A Delsarte–Yudin test of the stabilizer states of 2 qubits as a ground state of 1/r⁴ on ℂP³

N = 60 pure states of a system with 4 levels act as classical particles. Unit vectors x and y have the distance r = √(1 − |⟨x,y⟩|²). The energy E sums 1/r⁴ over all 1770 pairs, and E₀ is its minimum. The candidate is all stabilizer states of 2 systems with 2 levels each.

Bounds are rounded outwards (lower ones down, upper ones up). Unlike other decimals, differences from a bound (also as percentages) use its printed value, and shares of the slack are rounded so that they add up.

A Lagrangian subspace of GF(2)⁴ meets 1, 6, 8 such subspaces in codimension k = 0, 1, 2. Each carries a basis, of which 2^k states have the squared overlap 2^(−k) with a given state, and the rest none.

With t = |⟨x,y⟩|², a pair has f(t) = 1/(1 − t)². The zonal polynomials of ℂP³ are P₁ = (4t − 1)/3, P₂ = (15t² − 10t + 1)/6, P₃ = (56t³ − 63t² + 18t − 1)/10, P₄ = (210t⁴ − 336t³ + 168t² − 28t + 1)/15, … Decimals are calculated from unrounded values, and then rounded.
t | partners n | f | P₁ | P₂ | P₃ | P₄
0 | 15 | 1 | −1/3 | 1/6 | −1/10 | 1/15
1/4 | 32 | 16/9 | 0 | −3/32 | 7/160 | 3/640
1/2 | 12 | 4 | 1/3 | −1/24 | −3/40 | 1/120
So E/N = ½ Σ n f = 1079/18. The candidate's structure factors S_k = 1 + Σ n P_k are S₁ = 0, S₂ = 0, S₃ = 0, S₄ = 9/4, so it's a 3-design. Any configuration's S_k are sums of squares, and for h = Σ c_k P_k,
2E/N = 60c₀ − h(1) + Σ n (f − h) + Σ_(k≥1) c_k S_k.
A bound needs h ≤ f and c₁, c₂, … ≥ 0.

Interpolating f at its own 0, 1/4, 1/4, 1/2, 1/2 gives Newton coefficients 1, 28/9, 176/27, 544/27, 1472/27, and h = 2312/945 + (1541/189) P₁ + (176/15) P₂ + (1784/189) P₃ + (736/189) P₄. It proves E₀/N ≥ 55.563, and misses the candidate by (c₄S₄)/2 ≈ 4.38.

In an ideal 3-design, the 59 partners would have Σt = 14, Σt² = 5, Σt³ = 2. Gauss quadrature puts them at the roots of 33t² − 16t + 1, that is at 0.0737, 0.4111, with weights 30.4, 28.6. Let h touch f nearby. The divided differences of f at 1/10, 1/10, 2/5, 2/5 are
order 0: 100/81, 100/81, 25/9, 25/9
order 1: 2000/729, 1250/243, 250/27
order 2: 17500/2187, 10000/729
order 3: 125000/6561
Newton's products expand as
t − 1/10 = 3/20 + (3/4) P₁
(t − 1/10)² = 3/50 + (7/20) P₁ + (2/5) P₂
(t − 1/10)²(t − 2/5) = 17/2000 + (249/2800) P₁ + (21/100) P₂ + (5/28) P₃
So h = 30025/13122 + (66875/10206) P₁ + (1750/243) P₂ + (156250/45927) P₃. The slack f − h = (2500/6561)(t − 1/10)²(t − 2/5)²(59 − 50t)/(1 − t)² is nonnegative on [0, 1). Hence E₀/N ≥ (60c₀ − h(1))/2 = (60 × 30025/13122 − 175/9)/2, and
58.922 ≤ E₀/N ≤ 59.945.

These bounds differ by 1.023, which is 3.6% of the 28.6 saved over random positions. Of the slack, 26.4% comes from t = 0, 24.9% from t = 1/4 and 48.7% from t = 1/2. The candidate is not a ground state: numerical descent reaches a verified E/N ≤ 59.248, which is below the candidate's E/N by 0.696, or 68% of the gap. So 58.922 ≤ E₀/N ≤ 59.248.

Lower degrees give 50.7 (degree 1, contacts at 0.237) and 57.3 (degree 2, contacts at 0, 0.357).